Searching for the best lower bound from a fixed number of operators: 6 electrons in 5 orbitals of [H₃C···H···H]⁻ with H1 1.20 Å from C and 1.17 Å from H6

The reacting complex [H₃C···H···H]⁻, with H1 1.20 Å from C and 1.17 Å from H6, in a straight line. Bond lengths in Å: C–H4 1.08. We keep 6 electrons in 5 localized RHF/def2-SVP orbitals, and freeze the other 6. Filled in the mean field: 1 = σ(C–H4), 2 = σ(H1–C), 3 = s(H6). Empty: 4 = σ*(C–H4), 5 = σ*(C–H1–H6).

Let a_p and b_p remove an up and a down electron from orbital p, and E_pq = a_p†a_q + b_p†b_q. Then H = Σ h_pq E_pq + ½ Σ (pq|rs) (E_pq E_rs − δ_qr E_ps) is defined by these rounded integrals, with h_pq = h_qp and (pq|rs) = (qp|rs) = (rs|pq). Any others are set to zero. That can drop small repulsion integrals, apart from their mean field, which we add to h. With that and the rounding, this H is only a model of the active space. Energies are in millihartree.
h11 = −2310, h22 = −2375, h33 = −1564, h44 = −1484, h55 = −1498, h12 = −150, h13 = 27, h14 = −203, h15 = −65, h23 = −128, h24 = −50, h25 = −28, h34 = 7, h35 = 179, h45 = −20
(11|11) = 681, (11|22) = 410, (11|33) = 198, (11|44) = 623, (11|55) = 360, (22|22) = 655, (22|33) = 307, (22|44) = 433, (22|55) = 583, (33|33) = 515, (33|44) = 202, (33|55) = 395, (44|44) = 624, (44|55) = 380, (55|55) = 615
(12|12) = 20, (14|14) = 149, (15|15) = 13, (23|23) = 14, (24|24) = 24, (25|25) = 133, (34|34) = 2, (35|35) = 65, (45|45) = 16
(11|12) = 16, (11|13) = −6, (11|14) = −10, (11|15) = 12, (11|23) = −16, (11|24) = 27, (11|25) = 83, (11|34) = −9, (11|35) = −51, (11|45) = 4, (22|12) = 27, (22|13) = −9, (22|14) = 94, (22|15) = 20, (22|23) = 9, (22|24) = 5, (22|25) = 8, (22|34) = −2, (22|35) = −91, (22|45) = 3, (33|12) = 8, (33|13) = −5, (33|14) = 20, (33|15) = 8, (33|23) = 25, (33|25) = −70, (33|34) = 12, (33|35) = 62, (33|45) = 9, (44|12) = 10, (44|13) = −4, (44|14) = 4, (44|15) = 9, (44|23) = −18, (44|24) = 17, (44|25) = 93, (44|34) = −7, (44|35) = −55, (44|45) = −3, (55|12) = 19, (55|13) = −8, (55|14) = 80, (55|15) = 16, (55|23) = 30, (55|25) = −61, (55|34) = 3, (55|35) = −67, (55|45) = 3
(12|13) = −4, (12|14) = 9, (12|15) = 14, (12|24) = 17, (12|25) = 3, (12|34) = −3, (12|35) = −3, (12|45) = 13, (13|14) = −4, (13|15) = −3, (13|24) = −3, (13|45) = −3, (14|15) = 3, (14|23) = −7, (14|24) = −7, (14|25) = 35, (14|35) = −16, (14|45) = −3, (15|24) = 13, (15|34) = −3, (15|35) = −3, (15|45) = 12, (23|25) = −39, (23|35) = −9, (24|34) = −4, (24|45) = 17, (25|34) = −3, (25|35) = 6, (25|45) = −5, (34|35) = 5, (34|45) = −3, (35|45) = 2

E₀ is the lowest energy of this finite-basis H for 6 electrons with total spin 0. ⟨H⟩ is linear in the moments γ_pq = ⟨E_pq⟩ and Γ(pq|rs) = ⟨E_pq E_rs⟩ − δ_qr γ_ps, the spin-free one- and two-electron reduced density matrices (RDMs). As H is real, we can take the state to be real, with γ_pq = γ_qp and Γ(pq|rs) = Γ(rs|pq) = Γ(qp|sr). Minimizing ⟨H⟩ over all values of the moments that meet a chosen set of necessary conditions is a semidefinite program, and gives a lower bound (the variational 2-RDM method, or bootstrap).

Our operators are the excitations E_pq, the triplet excitations M_pq = √6 b_p†a_q, the singlet pairs S_pq = b_q a_p + b_p a_q, the triplet pairs T_pq = √6 a_q a_p, the hole pairs S† and T†, and c_p = √2 a_p and c†. The square roots only clear fractions. Averaging a state over all directions of its spin leaves γ and Γ unchanged, so we always do so, for trial states too. Then γ and Γ determine the averages of our operators' products. Normal ordering gives
⟨E_pq†E_rs⟩ = δ_pr γ_qs + Γ(qp|rs)
⟨M_pq†M_rs⟩ = 3δ_pr γ_qs − Γ(qp|rs) − 2Γ(qs|rp)
⟨S_pq†S_rs⟩ = Γ(pr|qs) + Γ(ps|qr)
For holes, add 2δ_pq w_rs + 2δ_rs w_pq − δ_ps w_rq − δ_rq w_ps to each Γ(pq|rs), where w = δ − γ.

The N-representability conditions that we impose are:
- Sum rules, two for the number of electrons and one for the total spin: Σ γ_pp = 6, Σ_r Γ(pq|rr) = 5γ_pq and Σ_r Γ(pr|rq) = −γ_pq.
- Box bounds: 0 ≤ γ_pp ≤ 2, 0 ≤ Γ(pp|qq) ≤ 4, and any other γ is within ±1 and Γ within ±2.
- ⟨A†A⟩ ≥ 0 for each single operator A above.
- The square O†O has ⟨O†O⟩ ≥ 0 for every real combination O of the operators in a chosen basis, so that their moment matrix ⟨A†B⟩ is positive semidefinite. It has a block for each type of operator, and the constant 1 counts as type E. Complete blocks give the P (S, T), Q (S†, T†) and G (E, M) conditions.

This H is small enough to diagonalize, so we do that first. To make a trial state, we take the main kets of the exact lowest state, and optimize and round their amplitudes. This trial state, which we don't normalize, gives an upper bound. In its kets, pq creates the singlet pair a_p†b_q† + a_q†b_p†, and pp creates a_p†b_p†.
ψ = 500|11 22 33⟩ − 44|22 33 44⟩ − 37|11 33 55⟩ − 18|11 22 55⟩ − 6|11 33 44⟩ − 5|12 33 44⟩ + 5|12 33 45⟩ − 4|14 25 33⟩ + 4|33 44 55⟩ − 3|11 25 33⟩ + 3|14 22 35⟩ − 2|11 22 45⟩ − 2|11 23 44⟩ − 2|13 22 45⟩ − 2|22 33 55⟩ + 2|22 44 55⟩ − |12 33 55⟩
Its energy is U ≈ −7083.094, and its correlation energy, counted from its first ket, is 28. The orbitals hold 1.98, 1.99, 2.00, 0.02 and 0.01 electrons. By the gap we mean U minus the lower bound, and by a gain or loss a rise or fall of the lower bound. We also solve with complete blocks beforehand, and use that bound and E₀ to judge our progress and decide when to stop.

We start with the operators that come nearest to annihilating ψ, those whose ⟨A†A⟩ in ψ is under 0.3 times its average over all states with this number and spin:
Block E: all but the constant, E11, E22, E33, E41, E42, E43, E51, E52 and E53
Block M: all but M41, M42, M43, M51, M52 and M53
Block S: all but S11, S12, S13, S22, S23 and S33
Block S†: all but S44†, S45† and S55†
Block T: all but T12, T13 and T23
Block T†: all but T45†
Block c: c4, c5
Block c†: c1†, c2†, c3†
The bound is then −8229.

We may add 9 operators, and want the smallest gap. We first choose them greedily. At each step we look for single operators or small groups that would rule out the current minimizer, and shortlist them, mainly by cheap estimates that use ψ. We try each candidate by solving again, and keep the one that raises the bound most per operator. Those that we show or work through are picked afterwards: the winner, and a sample that favours large gains and violations. Choices are made before rounding, and ties or very near ties are broken arbitrarily. Gains, losses and computed bounds follow from the rounded gaps, so a very small gain or loss shows as zero. Moments, matrix entries, weights and other diagnostics are each rounded from unrounded values, so they can disagree in the last digits, or show as zero when small. Numbers are computed in floating point unless they are called proved. Proved bounds are rounded outwards, and the windows between them come from the printed numbers, as do percentages. By the minimizer we mean the optimal moments, taken near their analytic centre if they aren't unique.

The dual solution is a certificate: it writes ⟨H⟩ as the bound plus nonnegative terms, such as weighted squares. A term's slack is its value in ψ, so the slacks add up to the gap and show where the bound, or ψ, falls short. In a tight certificate, an operator's square can therefore have a large weight only if the operator nearly annihilates ψ. A certificate's split into squares isn't unique, so squares that we quote in different places can come from different splits.

Step 1. The gap is 1146. We try 39 candidates, and show 13.
Terms with most slack, taking at most one from each block: 149(2 + Γ(14|14)) has 272; 133(2 + Γ(25|25)) has 246.
(a) The minimizer has Γ(14|14) = −2 (−0.17 in ψ; coefficient 149 in ⟨H⟩, counting every term with this moment), γ11 = 2, γ44 = 0, Γ(11|44) = 0 and Γ(14|41) = 0. For O = M14 − 0.6 M41,
⟨O†O⟩ = [3γ44 − 2Γ(11|44) − Γ(14|41)] + 0.36[3γ11 − 2Γ(11|44) − Γ(14|41)] + 3.6Γ(14|14) = 0.00 + 2.16 − 7.20 = −5.04, against 1.6 in ψ.
Adding M41 would constrain Γ(14|14), Γ(14|25), Γ(14|35), Γ(15|24) and 6 more, whose box-bound terms have slack 272 + 136 + 63 + 52 + 56 = 579. It gains 425.
(b) The minimizer has Γ(14|15) = −2 (0.00 in ψ; coefficient 6 in ⟨H⟩), γ45 = 0, γ55 = 0, Γ(14|51) = 0 and Γ(15|51) = 0. For O = E14 + E15 + E41,
⟨O†O⟩ = [γ44 + Γ(14|41)] + [γ55 + Γ(15|51)] + [γ11 + Γ(14|41)] + 2[γ45 + Γ(14|51)] + 2Γ(14|14) + 2Γ(14|15) = 0.00 + 0.00 + 2.00 + 0.00 − 4.00 − 4.00 = −6.00, against 1.7 in ψ.
Adding E41 would constrain Γ(14|14), Γ(14|25), Γ(14|35), Γ(14|24) and 2 more, whose box-bound terms have slack 272 + 136 + 63 + 28 + 13 = 512. It gains 519.
(c) The minimizer has Γ(14|24) = 2 (0.02 in ψ; coefficient −14 in ⟨H⟩) and Γ(14|25) = −2 (−0.05 in ψ; coefficient 70 in ⟨H⟩). For A = M14, B = M15 and C = M42,
⟨A†A⟩ = 3γ44 − 2Γ(11|44) − Γ(14|41) = 0
⟨A†B⟩ = 3γ45 − 2Γ(11|45) − Γ(14|51) = 0, ⟨B†B⟩ = 3γ55 − 2Γ(11|55) − Γ(15|51) = 0
⟨A†C⟩ = −3Γ(14|24) = −6, ⟨B†C⟩ = −2Γ(14|25) − Γ(15|24) = 6, ⟨C†C⟩ = 3γ22 − 2Γ(22|44) − Γ(24|42) = 6
So O = A − B + C has ⟨O†O⟩ = −18, against 5.6 in ψ.
Adding M42 would constrain Γ(14|25), Γ(15|24), Γ(24|24), Γ(14|24) and 3 more, whose box-bound terms have slack 136 + 52 + 47 + 28 + 29 = 292. It gains 275.
Gains from other candidates: the constant → 10; E52 → 423; M52 → 360; M53 → 213; S11 → 323; S44† → 386; S55† → 448; T45† → 10; c2 → 2; c3 → 4.
We keep E41, which moves an electron from σ(C–H4) to σ*(C–H4). To see why E14 and E41 go together, note that E14|22 33 44⟩ = E41|11 22 33⟩. These kets have amplitudes −44 and 500 in ψ, so they cancel in E14 + 0.088 E41. Its square averages to 0.0021 in ψ, against 0.017 for E14 alone. The new certificate has E41 in the square of E14 + 0.47 E25 − 0.21 E35 + 0.2 E41 + …, with weight 377, and its cross terms with E41 supply all of the coefficient 149 of Γ(14|14) in ⟨H⟩.

Step 2. The gap is 627. We try 37 candidates, and show 10.
(a) The minimizer has Γ(15|35) = 2 (0.00 in ψ; coefficient −6 in ⟨H⟩) and Γ(25|35) = −2 (0.00 in ψ; coefficient 12 in ⟨H⟩). For A = S13†, B = S23† and C = S55†,
⟨A†A⟩ = 2 − γ11 − γ33 + Γ(11|33) + Γ(13|31) = 0.00
⟨A†B⟩ = −γ12 + Γ(12|33) + Γ(13|32) = 0, ⟨B†B⟩ = 2 − γ22 − γ33 + Γ(22|33) + Γ(23|32) = 0.00
⟨A†C⟩ = 2Γ(15|35) = 4, ⟨B†C⟩ = 2Γ(25|35) = −4, ⟨C†C⟩ = 4 − 4γ55 + 2Γ(55|55) = 3.97
So O = A − B − C has ⟨O†O⟩ = −12, against 4.0 in ψ.
Adding S55† would constrain Γ(25|25), Γ(35|35), Γ(15|15), Γ(25|35) and Γ(15|35), whose box-bound terms have slack 246 + 125 + 26 + 24 + 12 = 433. It gains 438.
(b) The minimizer has Γ(25|25) = −2 (−0.15 in ψ; coefficient 133 in ⟨H⟩), Γ(22|22) = 1.99 and Γ(55|55) = 0.00. For O = S55 + 0.6 S22,
⟨O†O⟩ = 2Γ(55|55) + 0.72Γ(22|22) + 2.4Γ(25|25) = 0.00 + 1.43 − 4.80 = −3.37, against 1.1 in ψ.
Adding S22 would constrain Γ(25|25) and Γ(24|24), whose box-bound terms have slack 246 + 47 = 293. It gains 291.
(c) The minimizer has Γ(34|34) = −2 (0.00 in ψ; coefficient 2 in ⟨H⟩) and Γ(34|35) = −2 (−0.01 in ψ; coefficient 10 in ⟨H⟩). For A = M34, B = M35 and C = M43,
⟨A†A⟩ = 3γ44 − 2Γ(33|44) − Γ(34|43) = 0.00
⟨A†B⟩ = 3γ45 − 2Γ(33|45) − Γ(34|53) = 0, ⟨B†B⟩ = 3γ55 − 2Γ(33|55) − Γ(35|53) = 0.00
⟨A†C⟩ = −3Γ(34|34) = 6, ⟨B†C⟩ = −3Γ(34|35) = 6, ⟨C†C⟩ = 3γ33 − 2Γ(33|44) − Γ(34|43) = 5.92
So O = A + B − C has ⟨O†O⟩ = −18, against 5.9 in ψ.
Adding M43 would constrain Γ(34|35), Γ(24|34), Γ(15|34), Γ(25|34) and Γ(34|34), whose box-bound terms have slack 20 + 16 + 12 + 12 + 4 = 64. It gains 54.
Gains from other candidates: E11 → 4; E42, E43 and E51 → 203; E52 → 288; E53 → 184; M53 → 202; S11 → 33; c2 → 1.
We keep S55†, which puts a singlet pair into σ*(C–H1–H6). Note that S22†|11 33 55⟩ = S55†|11 22 33⟩. These kets have amplitudes −37 and 500 in ψ, so they cancel in S22† + 0.074 S55†. Its square averages to 0.00058 in ψ, against 0.022 for S22† alone. The new certificate has S55† in the square of S22† + 0.49 S33† + 0.15 S55† + 0.1 S11† + …, with weight 228, and its cross terms with S55† supply all of the coefficient 133 of Γ(25|25) in ⟨H⟩.

Step 3. The gap is 188.6. We try 32 candidates.
Terms with most slack: 26(2 + Γ(15|24)) has 52; 24(2 + Γ(24|24)) has 47.
The off-diagonal moments that lower the minimizer's energy most, relative to ψ, are Γ(15|24) = −2 (0.00 in ψ; coefficient 26 in ⟨H⟩), Γ(24|24) = −2 (−0.02 in ψ; coefficient 24 in ⟨H⟩) and Γ(14|14) = −0.31 (−0.17 in ψ; coefficient 149 in ⟨H⟩).
As a check, we then solve for each operator not yet in block E, with these gains: the constant → 0.1; E11 → 0.1; E22 → 0.0; E33 → 0.1; E42 → 111.6; E43 → 63.0; E51 → 61.3; E52 → 20.1; E53 → 21.0.
And for each not yet in block M: M41 → 67.4; M42 → 118.0; M43 → 50.9; M51 → 60.4; M52 → 50.7; M53 → 37.3.
And for each not yet in block S: S11 → 7.1; S12 → 50.8; S13 → 11.2; S22 → 48.1; S23 → 15.9; S33 → 23.4.
And for each not yet in block S†: S44† → 75.5; S45† → 86.7.
And for each not yet in block T: T12 → 35.1; T13 → 9.6; T23 → 0.0.
And for each not yet in block T†: T45† → 47.7.
The best of these is also the best of our candidates. We keep M42, which moves an electron from σ(H1–C) to σ*(C–H4) and flips its spin.

Step 4. The gap is 70.6. We try 25 candidates, and show 11.
Terms with most slack: 10(2 + Γ(34|35)) has 20; 6.0(2 − Γ(15|34)) has 12.
(a) The minimizer has Γ(15|34) = 2 (0.00 in ψ; coefficient −6 in ⟨H⟩), γ11 = 1.97, γ55 = 0.03, Γ(11|44) = 0.04, Γ(14|35) = 0.11, Γ(14|41) = 0.02, Γ(33|55) = 0.04 and Γ(35|53) = −0.02. For O = M35 + 0.5 M41,
⟨O†O⟩ = [3γ55 − 2Γ(33|55) − Γ(35|53)] + 0.25[3γ11 − 2Γ(11|44) − Γ(14|41)] − [Γ(14|35) + 2Γ(15|34)] = 0.03 + 1.45 − 4.11 = −2.63, against 1.5 in ψ.
Adding M41 would constrain Γ(15|34), whose box-bound term has slack 12. It gains 23.3.
(b) The minimizer has Γ(34|35) = −2 (−0.01 in ψ; coefficient 10 in ⟨H⟩), γ33 = 1.99, γ44 = 0.04, Γ(33|33) = 1.99, Γ(44|55) = 0.04 and Γ(45|54) = −0.01. For O = S33† + 0.8 S45†,
⟨O†O⟩ = [4 − 4γ33 + 2Γ(33|33)] + 0.64[2 − γ44 − γ55 + Γ(44|55) + Γ(45|54)] + 3.2Γ(34|35) = 0.02 + 1.25 − 6.40 = −5.13, against 1.2 in ψ.
Adding S45† would constrain Γ(34|35), Γ(15|34) and Γ(24|35), whose box-bound terms have slack 20 + 12 + 6 = 38. It gains 41.7.
(c) The minimizer has Γ(34|34) = −2 (0.00 in ψ; coefficient 2 in ⟨H⟩), Γ(33|44) = 0.07 and Γ(34|43) = −0.03. For O = M34 − 0.6 M43,
⟨O†O⟩ = [3γ44 − 2Γ(33|44) − Γ(34|43)] + 0.36[3γ33 − 2Γ(33|44) − Γ(34|43)] + 3.6Γ(34|34) = 0.01 + 2.11 − 7.20 = −5.08, against 2.1 in ψ.
Adding M43 would constrain Γ(34|35), Γ(15|34), Γ(24|35) and Γ(34|34), whose box-bound terms have slack 20 + 12 + 6 + 4 = 42. It gains 41.9.
Gains from other candidates: E42 → 8.8; E43 → 40.9; E53 → 27.2; M53 → 31.7; S23 → 4.5; S33 → 23.1; T13 → 8.2; T23 → 5.1.
We keep M43, which moves an electron from s(H6) to σ*(C–H4) and flips its spin.

If a square averages to −v at the minimizer, forcing it up to zero should raise the bound by about kv²/2, where k is its stiffness. A new operator often gains more than that, since it allows other squares too. One extra solve gives the stiffness of every square: 1/k = gᵀ(∇²Φ)⁻¹g, where g is the gradient of that average with respect to the independent moments, and Φ = −μ Σ log det is the interior-point solver's barrier, summed over the blocks and scalar inequalities, at the central path's point with μ = gap/200. These estimates can be a poor guide, so we leave them out at steps where box bounds account for much of the gap, and out of a step's table, or its set of worked examples, if that has an estimate far above the gap.

Step 5. The gap is 28.69. We try 23 candidates, and show 9.
Terms with most slack: the square of E14 + 0.18 E41 − 0.14 E35 + 0.13 E25 + … with weight 408 has 8; the square of M15 + 0.34 M24 − 0.33 M21 + 0.23 M45 + … with weight 104 has 7; the square of S22† + 0.58 S33† + 0.27 S11† − 0.18 S25† + … with weight 160 has 3.6.
(a) The minimizer has Γ(14|14) = −0.34 (−0.17 in ψ; coefficient 149 in ⟨H⟩), Γ(11|44) = 0.04 (0.00 in ψ), γ11 = 1.97, γ44 = 0.035 and Γ(14|41) = 0.02. For O = M14 − 0.2 M41,
⟨O†O⟩ = [3γ44 − 2Γ(11|44) − Γ(14|41)] + 0.04[3γ11 − 2Γ(11|44) − Γ(14|41)] + 1.2Γ(14|14) = 0.005 + 0.232 − 0.408 = −0.171, against 0.076 in ψ.
Adding M41 would give the enlarged matrix the lowest eigenvalue −0.28, whose eigenvector's square has stiffness 76, which suggests a gain of 3.0. It gains 11.39.
(b) The minimizer has Γ(15|24) = −0.42 (0.00 in ψ; coefficient 26 in ⟨H⟩). For A = S12† and B = S45†,
⟨A†A⟩ = 2 − γ11 − γ22 + Γ(11|22) + Γ(12|21) = 0.02
⟨A†B⟩ = Γ(14|25) + Γ(15|24) = −0.50, ⟨B†B⟩ = 2 − γ44 − γ55 + Γ(44|55) + Γ(45|54) = 1.97
So O = A + 0.2B has ⟨O†O⟩ = −0.10, against 0.059 in ψ.
Adding S45† would give eigenvalue −0.13 and stiffness 190, so we expect 1.6. It gains 4.36.
(c) The minimizer has Γ(15|24) = −0.42 (0.00 in ψ; coefficient 26 in ⟨H⟩), γ22 = 1.97, γ55 = 0.03, Γ(15|51) = −0.02 and Γ(24|42) = −0.02. For O = E15 + 0.2 E42,
⟨O†O⟩ = [γ55 + Γ(15|51)] + 0.04[γ22 + Γ(24|42)] + 0.4Γ(15|24) = 0.010 + 0.078 − 0.168 = −0.080, against 0.077 in ψ.
Adding E42 would give eigenvalue −0.090 and stiffness 170, so we expect 0.69. It gains 2.94.
Gains from other candidates: E51 → 2.28; M41 and M52 → 14.59; M51 → 2.01; S11 → 7.62; S12 → 2.40; S44† → 10.31.
We keep M41, which moves an electron from σ(C–H4) to σ*(C–H4) and flips its spin. Note that M14|22 33 44⟩ = −M41|11 22 33⟩. These kets have amplitudes −44 and 500 in ψ, so they cancel in M14 − 0.088 M41. Its square averages to 0.0013 in ψ, against 0.047 for M14 alone. The new certificate has M41 in the square of M14 + 0.19 M11 + 0.12 M44 − 0.12 M41 + …, with weight 139, and its cross terms with M41 supply 96 of the coefficient 149 of Γ(14|14) in ⟨H⟩.

In tables, O combines the new operators, and perhaps some already in the basis, so that its square has a negative average at the minimizer.

Steps 6 to 9, showing only what we keep:
step | gap | add | O | ⟨O†O⟩ | in ψ | gain
6 | 17.30 | E52 | E34 − 0.8 E25 − 0.2 E52 | −0.042 | 0.040 | 4.48
7 | 12.82 | M52 | M25 + 0.9 M14 − 0.2 M41 − 0.15 M52 | −0.094 | 0.10 | 2.25
8 | 10.57 | S44† | S11† + 0.9 S22† + 0.2 S44† + 0.1 S55† | −0.088 | 0.044 | 2.17
9 | 8.40 | S11 | S44 + 0.1 S11 | −0.032 | 0.0021 | 2.50

With 9 operators added, the bound is −7088.99 and the gap is 5.90.

Later choices can make earlier ones redundant, so we next try swaps. We take out each of the added operators in turn, try up to 20 likely others in its place, and list the best of them. For up to seven rounds we make the best swap, unless it gains very little. After the first round, a table may show only the best swap and a random sample of the others.

Swap 1. The gap is 5.90.
Slack in each block or other part of the certificate, leaving out any that rounds to zero: E 1.7, M 1.9, S 0.3, S† 1.3, T† 0.7.
Off the diagonal, the energy is lowered most by γ14 = 0.013 (0.000 in ψ; coefficient −406 in ⟨H⟩), Γ(11|25) = −0.043 (−0.022 in ψ; coefficient 166 in ⟨H⟩) and Γ(35|35) = −0.12 (−0.07 in ψ; coefficient 65 in ⟨H⟩).
take out | gap without it | put in | gap then
E41 | 15.75 | E53 | 11.75
E52 | 10.98 | E53 | 9.82
M41 | 8.45 | S45† | 6.06
M42 | 6.64 | E53 | 4.81
M43 | 26.21 | E53 | 4.42
M52 | 9.07 | S45† | 6.51
S11 | 8.40 | E53 | 6.84
S44† | 9.50 | S22 | 7.26
S55† | 144.7 | M53 | 9.18
Without M43, the minimizer has Γ(34|35) = −2 (−0.01 in ψ; coefficient 10 in ⟨H⟩), γ33 = 1.99, γ44 = 0.02, Γ(34|43) = −0.02 and Γ(35|53) = −0.01. For O = E34 + 0.6 E53,
⟨O†O⟩ = [γ44 + Γ(34|43)] + 0.36[γ33 + Γ(35|53)] + 1.2Γ(34|35) = 0.00 + 0.71 − 2.40 = −1.69, against 0.71 in ψ.
We swap M43 for E53.

Swap 2. The gap is 4.42.
Terms with most slack: the square of E25 − 0.46 E21 − 0.33 E54 + 0.28 E12 + … with weight 155 has 0.8; the square of M15 + 0.65 M24 + 0.38 M32 − 0.36 M12 + … with weight 32 has 0.6.
take out | gap without it | put in | gap then
E52 | 10.18 | S45† | 9.35
M41 | 19.12 | S45† | 4.43
M42 | 5.05 | S22 | 3.91
M52 | 7.44 | S45† | 5.01
S11 | 7.07 | S22 | 4.66
S55† | 10.56 | M53 | 7.18
Without M42, the minimizer has Γ(55|55) = 0.0089 (0.014 in ψ), Γ(24|24) = −0.07 (−0.02 in ψ; coefficient 24 in ⟨H⟩), Γ(45|45) = −0.001 (0.003 in ψ; coefficient 16 in ⟨H⟩), Γ(22|22) = 1.98, Γ(25|25) = −0.159 and Γ(44|44) = 0.016. For O = S55 + 0.3 S44 + 0.1 S22,
⟨O†O⟩ = 2Γ(55|55) + 0.18Γ(44|44) + 0.02Γ(22|22) + 1.2Γ(45|45) + 0.4Γ(25|25) + 0.12Γ(24|24) = 0.0178 + 0.0029 + 0.0396 − 0.0012 − 0.0636 − 0.0084 = −0.0129, against 0.011 in ψ.
We swap M42 for S22.

Swap 3. The gap is 3.91.
take out | gap without it | put in | gap then
E41 | 12.94 | S45† | 11.06
E53 | 25.69 | S45† | 4.80
M41 | 20.05 | S45† | 3.87
S11 | 5.00 | S33 | 3.52
S44† | 26.07 | M43 | 6.30
S55† | 8.98 | S33 | 5.79
Without S11, the minimizer has Γ(35|35) = −0.117 (−0.07 in ψ; coefficient 65 in ⟨H⟩), Γ(25|25) = −0.156 (−0.147 in ψ; coefficient 133 in ⟨H⟩), Γ(22|22) = 1.98, Γ(23|23) = 0.01, Γ(33|33) = 1.99 and Γ(55|55) = 0.0136. For O = S55 + 0.1 S22 + 0.06 S33,
⟨O†O⟩ = 2Γ(55|55) + 0.02Γ(22|22) + 0.0072Γ(33|33) + 0.4Γ(25|25) + 0.24Γ(35|35) + 0.024Γ(23|23) = 0.0272 + 0.0396 + 0.0143 − 0.0624 − 0.0281 + 0.0002 = −0.0092, against 0.0053 in ψ.
We swap S11 for S33.

Swap 4. The gap is 3.52.
take out | gap without it | put in | gap then
E41 | 12.59 | M51 | 11.10
E52 | 10.79 | S45† | 9.20
E53 | 5.67 | S45† | 4.77
M41 | 20.01 | S45† | 3.94
M52 | 6.67 | S45† | 3.93
S22 | 7.31 | S11 | 4.82
S33 | 5.00 | S11 | 3.91
S44† | 23.69 | M42 | 5.48
S55† | 32.5 | S11 | 5.79
These swaps would gain very little, if anything, so we stop.

A greedy search favours the blocks that it has already opened. So for each block that lacks more than 5 operators at the start, we also try filling it first, and using the others only once it stops gaining. In both stages we undo any last steps that gain little per operator. These are the operators picked, with the gap after each:
Block E first: E41 → 627; E52 → 339; E53 → 184.9; E42 → 74.7; E51 → 36.7; E43 → 32.5; E11 and E22 → 30.1; the constant → 29.08.
Block M first: M41 → 721; M52 → 444; M51 → 256.3; M53 → 102.9; M42 → 35.1; M43 → 28.22; E41 → 18.21; S55† → 12.12; E52 → 9.13.
Block S first: S11 → 823; S22 → 526; S33 → 372; S12 → 242.8; S23 → 202.9; S13 → 167.0; E41 → 32.6; E52 → 14.51; S55† → 8.76.
We also try a beam search, with a tighter shortlist. It extends each basis by only its most promising candidates, and keeps the best four such bases of each size, counting those with equal gaps as one. It picks these, with the gap after each: E41 → 627; S55† → 188.6; E42 → 77.0; S45† → 28.36; S44† → 12.85; E52 → 7.84; E53 → 6.41; the constant and E11 → 3.98.

We can also work downwards, by completing blocks and then repeatedly dropping the new operators that the certificate needs least, until few enough are left:
blocks completed | new operators | gap with them all | left after pruning | gap
all | 34 | 1.221 | 1, E11, E41, E52, E53, M41, S22, S44†, S55† | 6.01
We also try completing block E, but even that doesn't beat the greedy choice, so we don't prune it.

The best choice that we kept is E41, E52, E53, M41, M52, S22, S33, S44† and S55†, with a gap of 3.52 against the greedy 5.90. It has 6 operators in common with the greedy choice.

Completing every block, which gives all of P, Q and G, would leave a gap of 1.221. Adding the T1 and T2 conditions as well, ⟨O†O + OO†⟩ ≥ 0 for every cubic O, would leave 0.176.

The sum-of-squares certificate for the conditions that we chose, rounded to rational numbers and verified in exact arithmetic, proves E₀ ≥ −7086.62. These are some of its main squares:
weight | operator | slack
316 | E14 + 0.21 E25 − 0.1 E35 + 0.1 E41 + … | 0.36
155 | S55 − 0.38 S25 + 0.16 S45 + 0.14 S44 + … | 0.35
138 | E25 − 0.15 E34 − 0.14 E21 + 0.11 E12 + … | 0.13
113 | S11† − 0.31 S14† + 0.23 S22† + 0.16 S13† + … | 0.05
87 | S22† + 0.31 S23† + 0.19 S14† − 0.14 S13† + … | 0.07
67 | M14 + 0.38 M25 − 0.21 M35 + 0.19 M44 + … | 0.24
Since E14 puts an electron into the nearly full σ(C–H4), it nearly annihilates ψ, and its square averages to only 0.017 there.

With the trial state, we have proved −7086.62 ≤ E₀ ≤ −7083.09, a window of 3.53, or 13% of ψ's correlation energy. Our earlier diagonalization gave E₀ ≈ −7083.27, so the lower bound is off by 3.35 and the upper by 0.18.